Three bosons in a double well, in one dimension

Three bosons (ħ = m = 1) move in the continuum on the whole line, in the potential v(x) = −4 exp(−(x + 1)²) − 4.5 exp(−(x − 1)²). They have the softened dipolar repulsion w(r) = 2/(r² + 0.5625)^(3/2). E is the lowest level.

Bounds, including those on v, orbital energies and Onsager's cost, are rounded outwards (lower ones down, upper ones up). Gaps come from the printed numbers.

Cutting the line at ±7 with Neumann conditions can only lower E, and v ≥ −0.001 outside. With one, two or three particles out there, their repulsion dropped and the rest bounded as below, the energy is at least −6.105 − 0.001 = −6.106, −3.565 − 2 × 0.001 = −3.567 or −3 × 0.001 = −0.003. So a lower bound for |x| < 7 holds on the whole line, up to −6.106.

Inside the cuts, orbitals 1 to 4 have energies of at least −3.565, −2.885, −1.456, −0.420. Dropping w gives E ≥ −3 × 3.565 = −10.695.

Onsager: w is positive definite, so the three particles with countercharges 0.8 and 1 at −1 and 1 have energy ≥ 0, self-terms included. In place of their repulsion, v gains 0.8w(|x + 1|) + w(|x − 1|), at a cost of ½(3 + 0.8² + 1²)w(0) + 0.8w(2) ≤ 11.163. The new levels inside the cuts give E ≥ −3 × 0.606 − 11.163 = −12.981, worse than dropping w.

A preliminary trial state gives E ≤ −7. Bazley's inequality w ≥ P[P(w + c)⁻¹P]⁻¹P − c holds for any projection P and shift c > 0. If P keeps the orbital products with energy under the cutoff −7 + 3c, all others stay at or above −7, and a finite matrix gives the bound. Projected singly, the pairs in the orbitals (1,1,1), even or odd under exchange, would trade means for harmonic means:
pair | number | ⟨w⟩ | 1/⟨1/(w + 0.3)⟩ − 0.3
(1,1) even | 3 | 2.102 | 1.004
First order is about −10.695 + 3 × 2.102 ≈ −4.389. The cutoff −6.1 keeps 19 states and gives −7.271. The best trial state's main configurations in the first eight orbitals have these uncertified weights.
orbitals | energy | in that matrix's lowest state | in the best trial state
(1,1,1) | −3 × 3.565 = −10.695 | 0.4404 | 0.3944
(1,1,2) | −2 × 3.565 − 2.885 = −10.015 | 0.2307 | 0.2217
(1,1,3) | −2 × 3.565 − 1.456 = −8.586 | 0.1725 | 0.1728
(1,2,2) | −3.565 − 2 × 2.885 = −9.335 | 0.1369 | 0.1059
(2,2,2) | −3 × 2.885 = −8.655 | 0.0034 | 0.0121
(1,2,3) | −3.565 − 2.885 − 1.456 = −7.906 | 0.0056 | 0.0111
(2,3,4) | −2.885 − 1.456 − 0.420 = −4.761 | left out | 0.0100
all others | – | 0.0105 | 0.0720

Rayleigh–Ritz with walls at ±7 gives upper bounds, and gaps are relative to w's effect, 3.67.
c | cutoff | Neumann states | lower | upper | gap | time
0.3 | −6.1 | 19 | −7.28 | −6.74 | 15% | 50 ms
1 | −4 | 48 | −7.08 | −6.97 | 3.0% | 50 ms
2 | −1 | 162 | −7.037 | −7.013 | 0.65% | 70 ms
3 | 2 | 390 | −7.0267 | −7.0186 | 0.22% | 0.13 s
5 | 8 | 1057 | −7.0222 | −7.0206 | 0.044% | 0.63 s
So −7.0222 ≤ E ≤ −7.0206. The trial state has ⟨Σw⟩ ≈ 2.52 and largest natural occupations 2.359, 0.502, 0.107, 0.021, with 1.38 and 1.62 particles nearest to x = −1 and 1.

Other repulsions give:
w | E
0.2/(r² + 0.5625)^(3/2) | [−10.12123, −10.12091]
0.5/(r² + 0.5625)^(3/2) | [−9.4280, −9.4225]
1/(r² + 0.5625)^(3/2) | [−8.495, −8.484]
3/(r² + 0.5625)^(3/2) | [−5.9489, −5.9455]